The Neumann gap of a polyomino of 24 squares

· · · · A · · · ·
· · · B C · · · ·
· · · · D · E · ·
· · · F G H I J ·
· · · · K · · L M
N O P Q R S T U ·
· · V · · W · · ·
· · · · · X · · ·

With ∂ψ/∂n = 0 on the boundary of these 24 unit squares, the continuum −∇² has λ₁ = 0. Bound λ₂. Refine the bounds with high-order elements.

Bounds are rounded outwards (lower ones down, upper ones up). Widths come from the printed bounds.

Let m be the mean of ψ on a square. Over adjacent pairs, Σ(m − m′)² ≤ ∫|∇ψ|², and the variance within the squares is at most ∫|∇ψ|²/π². Adding the variances between and within them gives 1/λ₂ ≤ 1/a + 1/π², where a is the gap of the squares' graph Laplacian.

Dropping IJ leaves a tree. Join every pair of squares by its path. By Cauchy–Schwarz, 24/a is at most the largest total length of the paths through one link.

link | smaller side | sizes | each side's summed distances to it | total length
KR | ABCDEFGHIK | 10, 14 | 25, 38 | 10×14 + 14×25 + 10×38 = 870
GK | ABCDEFGHI | 9, 15 | 16, 52 | 9×15 + 15×16 + 9×52 = 843
RS | JLMSTUWX | 8, 16 | 17, 48 | 8×16 + 16×17 + 8×48 = 784
ST | JLMTU | 5, 19 | 9, 67 | 5×19 + 19×9 + 5×67 = 601
QR | NOPQV | 5, 19 | 8, 60 | 5×19 + 19×8 + 5×60 = 547
TU | JLMU | 4, 20 | 5, 86 | 4×20 + 20×5 + 4×86 = 524
DG | ABCD | 4, 20 | 5, 74 | 4×20 + 20×5 + 4×74 = 476
PQ | NOPV | 4, 20 | 4, 79 | 4×20 + 20×4 + 4×79 = 476
LU | JLM | 3, 21 | 2, 106 | 3×21 + 21×2 + 3×106 = 423
CD | ABC | 3, 21 | 2, 94 | 3×21 + 21×2 + 3×94 = 387
GH | EHI | 3, 21 | 3, 77 | 3×21 + 21×3 + 3×77 = 357
OP | NO | 2, 22 | 1, 100 | 2×22 + 22×1 + 2×100 = 266
HI | EI | 2, 22 | 1, 98 | 2×22 + 22×1 + 2×98 = 262
SW | WX | 2, 22 | 1, 78 | 2×22 + 22×1 + 2×78 = 222
JL | J | 1, 23 | 0, 128 | 23 + 128 = 151
LM | M | 1, 23 | 0, 128 | 23 + 128 = 151
NO | N | 1, 23 | 0, 122 | 23 + 122 = 145
EI | E | 1, 23 | 0, 120 | 23 + 120 = 143
AC | A | 1, 23 | 0, 116 | 23 + 116 = 139
BC | B | 1, 23 | 0, 116 | 23 + 116 = 139
PV | V | 1, 23 | 0, 102 | 23 + 102 = 125
WX | X | 1, 23 | 0, 100 | 23 + 100 = 123
FG | F | 1, 23 | 0, 82 | 23 + 82 = 105

So a ≥ 4/145 and λ₂ ≥ 0.0275. The full Laplacian has the diagonal (1, 1, 3, 2, 1, 1, 4, 2, 3, 2, 2, 3, 1, 1, 2, 3, 2, 3, 3, 2, 2, 1, 2, 1). With 0.0753 taken off it, the pivots are 0.925, 0.925, 0.762, 0.612, 0.925, 0.925, 1.21, 1.10, 0.932, 0.852, −0.898, 2.75, 0.561, 0.925, 0.843, 1.74, 1.35, 2.63, 2.54, 1.53, 0.616, 0.012, 1.08, 0.0013. Only K's is negative, so a > 0.0753 and λ₂ ≥ 0.0747. From above, try a bilinear ψ with these corner values:

  ·   ·   ·   · −14 −14   ·   ·   ·   ·
  ·   ·   · −13 −13 −13   ·   ·   ·   ·
  ·   ·   · −13 −12 −11  −6  −6   ·   ·
  ·   ·   ·  −5  −7  −7  −6  −6  −6   ·
  ·   ·   ·  −6  −4  −4  −6  −6  −5  −5
 24  23  20  14   5   2   0  −3  −4  −5
 24  23  19  15   8   2   0  −2  −3   ·
  ·   ·  18  19   ·   1   1   ·   ·   ·
  ·   ·   ·   ·   ·   1   1   ·   ·   ·

Summed from A to X, ∫|∇ψ|² = (6 + 4 + 16 + 124 + 0 + 22 + 54 + 24 + 0 + 4 + 360 + 28 + 4 + 6 + 76 + 154 + 412 + 144 + 24 + 40 + 12 + 52 + 10 + 0)/6 = 788/3, ∫ψ² = (6564 + 5854 + 5410 + 3142 + 1296 + 1096 + 1116 + 1200 + 1296 + 1192 + 180 + 742 + 814 + 19884 + 16294 + 10480 + 4174 + 720 + 48 + 76 + 330 + 11362 + 40 + 36)/36 = 46673/18 and ∫ψ = 5/4. Without its mean, ψ gives λ₂ ≤ 0.102. On triangles of diameter h, Crouzeix–Raviart elements with Liu's correction, and conforming linear ones, give these lower and upper bounds:

h | edges | lower | upper | width/upper | time
1 | 168 | 0.079 | 0.102 | 23% | 9 ms
1/2 | 624 | 0.0855 | 0.0944 | 9.4% | 20 ms
1/4 | 2400 | 0.0880 | 0.0916 | 3.9% | 40 ms
1/8 | 9408 | 0.0891 | 0.0906 | 1.7% | 0.3 s (also bounding λ₃ to λ₆)

The finest mesh also proves λ₃ ≥ ρ = 0.131. For a normalized trial state u of energy Λ < ρ and a field σ with div σ = −Λu and σ·n = 0 on the walls, let η² = ∫|σ − ∇u|². Lehmann–Goerisch gives 1/λ₂ ≤ 1/Λ + ρη²/(Λ²(ρ − Λ)).

degree | triangles | η² | lower | upper Λ | width/upper | time
2 | 96 | 0.0029 | 0.0830 | 0.09183 | 9.6% | 20 ms
3 | 528, graded | 3.6×10⁻⁵ | 0.08971 | 0.08983 | 0.13% | 50 ms
4 | 960, graded | 1.023×10⁻⁶ | 0.0897965 | 0.089799851 | 0.0037% | 0.1 s